Two-electron density-matrix bounds for hydrazine (H₂NNH₂) with N1–N2 at 2.8 Å, (6e, 6o)

The model geometry is C2, with these bond lengths in Å: N1–N2 1.40; N1–H1, N2–H3 1.02; N1–H2, N2–H4 1.01. Angles: H1–N1–N2 114°, H2–N1–N2 110°. Dihedrals: H1–N1–N2–H3 −32°, H2–N1–N2–H3 91°. From there N1–N2 is set to 2.8 Å, the pieces moving rigidly. H is the Coulomb Hamiltonian of 6 electrons in the 6 natural orbitals of a ¹A CASSCF/cc-pVDZ solution, with 6 inner orbitals (3 a, 3 b) kept full. This finite model is defined by its integrals in double precision, and its lower bounds say nothing about the continuum.

Orbitals (C2 labels; main atomic weights):
1 (b): σ(N1–H2, N2–H4); N 2p 54%, H2/H4 1s 38%
2 (a): σ(N1–H2, N2–H4); N 2p 55%, H2/H4 1s 37%
3 (a): σ(N1–N2); N 2p 99%
4 (b): σ*(N1–N2); N 2p 98%
5 (b): σ*(N1–H2, N2–H4); H2/H4 1s 57%, N 2p 28%
6 (a): σ*(N1–H2, N2–H4); H2/H4 1s 56%, N 2p 27%

The determinant Φ with occupations |222000⟩ lies at −110.9230 hartree. E is H's lowest singlet eigenvalue, in millihartree (mEh) from there, and −E will be called the correlation energy. How closely does each positivity condition bound E, and what does it forbid?

Energy bounds are rounded outwards (lower ones down, upper ones up). The gaps and percentages that follow come from the printed numbers, and are rounded down where marked ≥.

⟨H⟩ is linear in the one- and two-electron density matrices (the moments), so its minimum under conditions that every state obeys is a lower bound, here certified in interval arithmetic. The minimizing moments are called the optimum. With annihilators a, occupations n = a†a and their total N, ⟨B†B⟩ ≥ 0 for any linear combination B of monomials aa (D), a†a† (Q) or a†a (G). For aaa (T1) or a†aa (T2), the three-electron terms cancel in ⟨B†B + BB†⟩ ≥ 0. The moments are spin-invariant, and obey the sum rules ⟨X(N − 6)⟩ = ⟨XS_z⟩ = 0 for X = 1 or a†a. So the 6 electrons form 6 singlet and 9 triplet pairs, as do the 6 holes. The 201 distinct moments fill blocks of these sizes.
operators | A | B
D, Q, spin 0 | 12 | 9
D, Q, spin 1 | 6 | 9
G, spin 0 | 18 | 18
G, spin 1 | 18 | 18
T1, spin 1/2 | 35 | 35
T1, spin 3/2 | 10 | 10
T2, spin 1/2 | 108 | 108
T2, spin 3/2 | 45 | 45

H couples Φ by V = 239 mEh to a function with occupations |220200⟩ that lies Δ = 94 above it, so those two alone reach about Δ/2 − √(V² + Δ²/4) = −197. Full CI (92 ¹A functions) gives a state Ψ with the leading weights |222000⟩ 0.589, |220200⟩ 0.388, |112011⟩ 0.0056, |110211⟩ 0.0038, |211110⟩ 0.0017, |121101⟩ 0.0017 and occupations 1.979, 1.979, 1.204, 0.796, 0.021, 0.021. With such a weight, Φ may lie well above the Hartree–Fock determinant, which would make relative gaps look smaller. Ψ proves E ≤ −236.5856 and is numerically exact, so a lower bound's gap to that is its own slack. Among cheaper upper bounds, CISD (30 functions) gives −219.9, CISDT (62 functions) gives −219.9 and CISDTQ (87 functions) gives −236.432.

In the ladder, Pauli caps each spin orbital at one electron. An eigenvalue is the least value of a condition's mean square over B with coefficients of norm 1, and the last column has those below −10⁻⁵ of the next two conditions, at each optimum.
conditions | E ≥ | gap | gap over −E | seconds | eigenvalues
D | −3911 | 3674.4144 | 1553% | 0.06 | Q −2.0, G −6.0
D+Pauli | −2936 | 2699.4144 | 1141% | 0.06 | Q −1.0, G −3.3
DQ | −992 | 755.4144 | 319% | 0.07 | G −2.0, T1 −0.50
DG | −243.86 | 7.2744 | 3.1% | 0.1 | Q −0.055, T1 −0.053
DQG | −239.68 | 3.0944 | 1.3% | 0.2 | T1 −0.0048, T2 −0.0084
DQG+T1 | −236.7202 | 0.1346 | 0.057% | 0.3 | T2 −0.0031
DQG+T2 | −236.5937 | 0.0081 | 0.0034% | 0.7 | –
DQG+T1+T2 | −236.5934 | 0.0078 | 0.0033% | 0.9 | –

D alone lets orbital 2 [σ(N1–H2, N2–H4)] hold 2.92 electrons, and Pauli closes 27% of the D gap.

The D+Pauli optimum violates Q, for example on orbitals 1, 2 [σ(N1–H2, N2–H4)]. Take B₁ = a†₁↑a†₁↓ and B₂ = a†₂↑a†₂↓.
rounded mean of | Ψ | D+Pauli
B₁†B₁ = (1−n₁↑)(1−n₁↓) = 1 − n₁↑ − n₁↓ + n₁↑n₁↓ | 0.005 | 0.120
B₂†B₂ = (1−n₂↑)(1−n₂↓) = 1 − n₂↑ − n₂↓ + n₂↑n₂↓ | 0.005 | 0.085
B₁†B₂ = a₁↓a₁↑a†₂↑a†₂↓ = a†₂↑a†₂↓a₁↓a₁↑ | 0.005 | −1.051
In the last column the cross term's size exceeds the Cauchy–Schwarz limit √(0.120×0.085) = 0.101. For B = B₁ + B₂, ⟨B†B⟩ = 0.120 + 0.085 − 2×1.051 = −1.897, against 0.020 in Ψ. In all, Q closes 72% of the D+Pauli gap. Imposing this 2×2 block alone gives E ≥ −2409, or 27% of the gain from Q. All of Q on these 2 orbitals gives E ≥ −1995, or 48% of that gain.

The DQ optimum violates G, for example on orbitals 1, 2 [σ(N1–H2, N2–H4)], 3 [σ(N1–N2)] and 4 [σ*(N1–N2)]. Take B₁ = a†₂↓a₄↓ and B₂ = a†₁↑a₃↑.
rounded mean of | Ψ | DQ
B₁†B₁ = (1−n₂↓)n₄↓ = n₄↓ − n₂↓n₄↓ | 0.004 | −0.210
B₂†B₂ = (1−n₁↑)n₃↑ = n₃↑ − n₁↑n₃↑ | 0.006 | −0.211
B₁†B₂ = a†₄↓a₂↓a†₁↑a₃↑ = −a†₁↑a†₄↓a₃↑a₂↓ | 0.000 | −0.708
The last column's −0.211 for B₂ is already impossible, and the cross term makes it worse. For B = B₁ + B₂, ⟨B†B⟩ = −0.210 − 0.211 − 2×0.708 = −1.837, against 0.010 in Ψ. In all, G closes 99.6% of the DQ gap. Imposing this 2×2 block alone gives E ≥ −990, or 0.3% of the gain from G. All of G on these 4 orbitals gives E ≥ −503, or 65% of that gain.

The DG optimum violates Q, for example on orbitals 1, 2 [σ(N1–H2, N2–H4)], 3 [σ(N1–N2)] and 4 [σ*(N1–N2)]. Take B₁ = a†₃↑a†₄↓ and B₂ = a†₁↑a†₂↓.
rounded mean of | Ψ | DG
B₁†B₁ = (1−n₃↑)(1−n₄↓) = 1 − n₃↑ − n₄↓ + n₃↑n₄↓ | 0.001 | 0.001
B₂†B₂ = (1−n₁↑)(1−n₂↓) = 1 − n₁↑ − n₂↓ + n₁↑n₂↓ | 0.005 | 0.001
B₁†B₂ = a₄↓a₃↑a†₁↑a†₂↓ = a†₁↑a†₂↓a₄↓a₃↑ | 0.000 | −0.025
In the last column the cross term's size exceeds the Cauchy–Schwarz limit √(0.001×0.001) = 0.001. For B = B₁ + B₂, ⟨B†B⟩ = 0.001 + 0.001 − 2×0.025 = −0.048, against 0.006 in Ψ. In all, Q closes 57% of the DG gap. Imposing this 2×2 block alone gives E ≥ −242.95, or 22% of the gain from Q. All of Q on these 4 orbitals gives E ≥ −239.89, or 95% of that gain.

The DQG optimum violates T1, for example on orbitals 1 [σ(N1–H2, N2–H4)], 3 [σ(N1–N2)], 4 [σ*(N1–N2)] and 6 [σ*(N1–H2, N2–H4)]. Take B₁ = a₆↑a₃↓a₃↑ and B₂ = a₄↑a₃↑a₁↓ (braces are anticommutators).
rounded mean of | Ψ | DQG
{B₁†, B₁} = n₃↑n₃↓n₆↑ + (1−n₃↑)(1−n₃↓)(1−n₆↑) = 1 − n₃↑ − n₃↓ − n₆↑ + n₃↑n₃↓ + n₃↑n₆↑ + n₃↓n₆↑ | 0.3979 | 0.3879
{B₂†, B₂} = n₁↓n₃↑n₄↑ + (1−n₁↓)(1−n₃↑)(1−n₄↑) | 0.0016 | 0.0000
{B₁†, B₂} = −[n₃↑ + (1−n₃↑)]a†₃↓a†₆↑a₄↑a₁↓ = −a†₃↓a†₆↑a₄↑a₁↓ | −0.0162 | −0.0236
In the last column B₂ has a mean square of about zero, which by Cauchy–Schwarz leaves no room for such a cross term. For B = B₁ + 11B₂, ⟨B†B + BB†⟩ = 0.3879 + 121×0.0000 − 22×0.0236 = −0.1313, against 0.2351 in Ψ. In all, T1 closes 96% of the DQG gap. Imposing this 2×2 block alone gives E ≥ −239.62, or 2.0% of the gain from T1. All of T1 on these 4 orbitals gives E ≥ −239.48, or 6.8% of that gain.

The DQG optimum violates T2, for example on orbitals 1 [σ(N1–H2, N2–H4)], 3 [σ(N1–N2)], 4 [σ*(N1–N2)] and 6 [σ*(N1–H2, N2–H4)]. Take B₁ = a†₁↓a₃↓a₃↑ and B₂ = a†₆↑a₄↑a₃↑.
rounded mean of | Ψ | DQG
{B₁†, B₁} = (1−n₁↓)n₃↑n₃↓ + n₁↓(1−n₃↑)(1−n₃↓) = n₁↓ − n₁↓n₃↑ − n₁↓n₃↓ + n₃↑n₃↓ | 0.3979 | 0.3877
{B₂†, B₂} = n₃↑n₄↑(1−n₆↑) + (1−n₃↑)(1−n₄↑)n₆↑ | 0.0016 | 0.0001
{B₁†, B₂} = [n₃↑ + (1−n₃↑)]a†₃↓a†₆↑a₄↑a₁↓ = a†₃↓a†₆↑a₄↑a₁↓ | 0.0162 | 0.0236
In the last column the cross term's size exceeds the Cauchy–Schwarz limit √(0.3877×0.0001) = 0.0062. For B = B₁ − 11B₂, ⟨B†B + BB†⟩ = 0.3877 + 121×0.0001 − 22×0.0236 = −0.1194, against 0.2351 in Ψ. In all, T2 closes 99.7% of the DQG gap. Imposing this 2×2 block alone gives E ≥ −239.62, or 1.9% of the gain from T2. All of T2 on these 4 orbitals gives E ≥ −239.33, or 11% of that gain.

The DQG+T1 optimum violates T2, for example on orbitals 1 [σ(N1–H2, N2–H4)], 3 [σ(N1–N2)] and 4 [σ*(N1–N2)]. Take B₁ = a†₃↓a₄↓a₄↑, B₂ = n₁↑a₃↑, B₃ = n₄↑a₃↑ and B₄ = n₄↓a₃↑, with {B₁†, B₂} = 0.
rounded mean of | Ψ | DQG+T1
{B₁†, B₁} = (1−n₃↓)n₄↑n₄↓ + n₃↓(1−n₄↑)(1−n₄↓) = n₃↓ − n₃↓n₄↑ − n₃↓n₄↓ + n₄↑n₄↓ | 0.99653 | 0.99659
{B₂†, B₂} = n₁↑n₃↑ + n₁↑(1−n₃↑) | 0.98973 | 0.98974
{B₃†, B₃} = n₃↑n₄↑ + (1−n₃↑)n₄↑ | 0.39784 | 0.39635
{B₄†, B₄} = n₃↑n₄↓ + (1−n₃↑)n₄↓ | 0.39784 | 0.39635
{B₁†, B₃} = a†₄↑a₄↑a₃↑a†₄↑a†₄↓a₃↓ = −a†₄↑a†₄↓a₃↓a₃↑ | 0.48765 | 0.48738
{B₁†, B₄} = a†₄↓a₄↓a₃↑a†₄↑a†₄↓a₃↓ = −a†₄↑a†₄↓a₃↓a₃↑ | 0.48765 | 0.48738
{B₂†, B₃} = n₁↑n₃↑n₄↑ + n₁↑(1−n₃↑)n₄↑ = n₁↑n₄↑ | 0.39343 | 0.39507
{B₂†, B₄} = n₁↑n₃↑n₄↓ + n₁↑(1−n₃↑)n₄↓ = n₁↑n₄↓ | 0.39374 | 0.39532
{B₃†, B₄} = n₃↑n₄↑n₄↓ + (1−n₃↑)n₄↑n₄↓ = n₄↑n₄↓ | 0.39612 | 0.39466
For B = 5B₁ + 4B₂ − 5B₃ − 5B₄, the last column gives ⟨B†B + BB†⟩ = 25×0.99659 + 16×0.98974 + 25×0.39635 + 25×0.39635 − 50×0.48738 − 50×0.48738 − 40×0.39507 − 40×0.39532 + 50×0.39466 = −0.05251, against 0.19513 in Ψ. In all, T2 closes 94% of the DQG+T1 gap. Imposing this 4×4 block alone gives E ≥ −236.7158, or 3.5% of the gain from T2. All of T2 on these 3 orbitals gives E ≥ −236.7015, or 15% of that gain.

The optima's moments, here and above, are uncertified. In this selection, n with no arrow counts both spins, and S is an orbital's spin.
rounded mean of | Ψ | DQG+T1+T2 | DQG+T1 | DQG | DQ
n₁, n₂ | 1.979 | 1.979 | 1.979 | 1.978 | 1.000
n₃ | 1.204 | 1.205 | 1.207 | 1.227 | 1.000
n₄ | 0.796 | 0.795 | 0.793 | 0.773 | 1.000
n₅, n₆ | 0.021 | 0.021 | 0.021 | 0.022 | 1.000
a†₄↑a†₄↓a₃↓a₃↑ | −0.488 | −0.488 | −0.487 | −0.487 | −0.073
a†₅↑a†₅↓a₂↓a₂↑ | −0.049 | −0.049 | −0.049 | −0.051 | −0.035
a†₆↑a†₆↓a₁↓a₁↑ | −0.048 | −0.048 | −0.048 | −0.050 | −0.003
S₁·S₂ | −0.007 | −0.007 | −0.007 | −0.007 | 0.001

So −236.5934 ≤ E ≤ −236.5856. CISD provably holds at least 219.9/239.68 ≥ 91.7% of the correlation energy by DQG, and 219.9/236.5934 ≥ 92.9% by DQG+T1+T2.